Moment hierarchy for the spin-1/2 XYZ model on the ruby lattice with the short diagonals of its hexagons, J = (1, 1, 1), η = 0.5, Δ = −0.3

Spins 1/2 with Pauli matrices X, Y, Z sit on the infinite ruby lattice with the short diagonals of its hexagons. Its 2D cell has six sites (A1 to A6), and A2(1,0) is A2 shifted by (1,0) cells. Each cell's 18 bonds form three symmetry classes:
class 1, J₁ = 1: A1–A2(1,0), A1–A4(1,−1), A2–A4(0,−1), A3–A5(0,−1), A3–A6(1,−1), A5–A6(1,0) (making triangles)
class 2, J₂ = 1: A1–A3, A1–A5, A2–A3, A2–A6, A4–A5, A4–A6 (making hexagons)
class 3, J₃ = 1: A1–A2, A1–A4, A2–A4, A3–A5, A3–A6, A5–A6 (short diagonals, making triangles)
H = Σ J (XᵢXⱼ + η YᵢYⱼ + Δ ZᵢZⱼ) counts each bond once, with η = 0.5 and Δ = −0.3. Bound the ground-state energy per site, e.

Bounds and proved ranges are rounded outwards (lower ends down, upper ends up), and a tiny safety margin can shift even round values. Gaps and percentages come from the printed numbers.

Let x₁, x₂, x₃ be the means of ⟨XX⟩ over each class, y₁, y₂, y₃ those of ⟨YY⟩ over each class and z₁, z₂, z₃ those of ⟨ZZ⟩ over each class. Then e = x₁ + x₂ + x₃ + 0.5 y₁ + 0.5 y₂ + 0.5 y₃ − 0.3 z₁ − 0.3 z₂ − 0.3 z₃. One bond splits into blocks with ZZ = −1 and 1, with levels −1.2, 1.8, −0.8, 0.2. Term by term, e ≥ −3 × 1.2 = −3.6000.

Any state bounds e from above. These repeat a unit along the given cell vectors, perhaps with commuting or disjoint gates on top, so that interval arithmetic can evaluate them on the infinite lattice.
optimized unit | repeated by | e ≤
six unentangled spins | (1,0) (0,1) | −1.1666
six spins with 18 commuting gates exp(−iθSᶻSᶻ), one a bond, in local axes | (1,0) (0,1) | −1.1673
one 12-site cluster | (1,0) (1,−2) | −1.1675
one 12-site cluster joined by four 3-site gates | (1,0) (1,−2) | −1.1680

The matrix ⟨P†Q⟩ over any list of operators is positive semidefinite in every state. A ground state averaged over symmetries keeps its energy, so entries can be equated under translations and 12 point operations, and many vanish or coincide by spin symmetries and time reversal. Optimizing over the remaining entries, or moments, is a semidefinite program, whose dual certificate is verified in interval arithmetic. The list is centred on A1, with 1 included, and reach is the sum of an operator's sites' distances from the centre, in bonds. For example, with A1, A2(1,0), A3, A2 as sites 0 to 3, the matrix's real part includes
P \ Q | X₀ | X₁ | X₂ | iZ₀Y₂ | iZ₀Y₃
X₀ | 1 | x₁ | x₂ | y₂ | y₃
X₁ | x₁ | 1 | ⟨X₁X₂⟩ | 0 | 0
X₂ | x₂ | ⟨X₁X₂⟩ | 1 | −z₂ | 0
iZ₀Y₂ | y₂ | 0 | −z₂ | 1 | y₂
iZ₀Y₃ | y₃ | 0 | 0 | y₂ | 1

rung | operators added (how many) | moments | e ≥ | relative gap to −1.1680 | seconds
1 | X, Y, Z to reach 1 (21); H's own bond strings to reach 1 (18) | 24 | −1.6587 | 42% | <0.1
2 | X, Y, Z to reach 3 (141); H's own bond strings to reach 4 (138) | 1260 | −1.2001 | 2.7% | 1
3 | other Pauli strings on bonds to reach 2 (66) | 1371 | −1.1919 | 2.0% | 1
4 | X, Y, Z to reach 7 (705); H's own bond strings to reach 5 (258); other Pauli strings on bonds to reach 4 (276) | 4452 | −1.1908 | 2.0% | 53

Starting from rung 3's −1.1919, each group of operators is either dropped or extended by one shell, and the extensions' gains were used to choose rung 4:
operators | e ≥ if dropped | next reach (how many) | moments | e ≥ if extended
X, Y, Z | −1.1975 | 4 (243) | 1494 | −1.1913
H's own bond strings | −1.5001 | 5 (258) | 2481 | −1.1919
other Pauli strings on bonds | −1.2001 | 3 (186) | 2154 | −1.1913
Dropping H's own bond strings costs most, 0.3082 or 1290% of that rung's gap.

Rung 4 raises the −3.6000 found by hand to −1.1908, with a separate certificate that isn't printed. So −1.1908 ≤ e ≤ −1.1680. Minimizing and maximizing a mean under rung 3 and e ≤ −1.1680 bounds it too.
symmetry-averaged mean | rung 4, uncertified | best trial state | proved range
x₁ | −0.325 | −0.298 | −0.334 to −0.221
x₂ | −0.323 | −0.300 | −0.363 to −0.247
x₃ | −0.323 | −0.300 | not run
y₁ | −0.297 | −0.193 | not run
y₂ | −0.289 | −0.197 | not run
y₃ | −0.289 | −0.197 | not run
z₁ | −0.252 | −0.019 | not run
z₂ | −0.236 | −0.028 | not run
z₃ | −0.235 | −0.028 | −0.334 to 0.183
XX on A1–A6(1,0) (2 steps) | 0.196 | not run | −0.321 to 0.921
XX on A1–A3(1,0) (2 steps) | 0.033 | not run | −0.525 to 0.520
XX on A1–A6(2,−1) (3 steps) | −0.026 | not run | −0.942 to 0.942
XX on A1–A1(0,1) (3 steps) | −0.053 | not run | not run
XX on A1–A3(1,1) (4 steps) | 0.035 | not run | not run

At other values of Δ, rung 3 and a state with commuting gates, its repeating unit and angles chosen afresh for each row, give these bounds, beside some of the rung's uncertified means:
Δ | e ≥ | e ≤ | relative gap | z₁ | z₂ | z₃ | XX on A1–A6(1,0)
−0.9 | −2.7466 | −2.7326 | 0.51% | 0.98 | 0.98 | 0.98 | 0.02
−0.7 | −2.1627 | −2.1395 | 1.1% | 0.96 | 0.96 | 0.96 | 0.03
−0.5 | −1.5974 | −1.5500 | 3.1% | 0.91 | 0.91 | 0.91 | 0.06
−0.1 | −1.3432 | −1.1945 | 12% | −0.26 | −0.25 | −0.25 | 0.22
0.1 | −1.4958 | −1.2499 | 20% | −0.27 | −0.25 | −0.25 | 0.22
0.5 | −1.8091 | −1.4077 | 29% | −0.28 | −0.27 | −0.27 | 0.22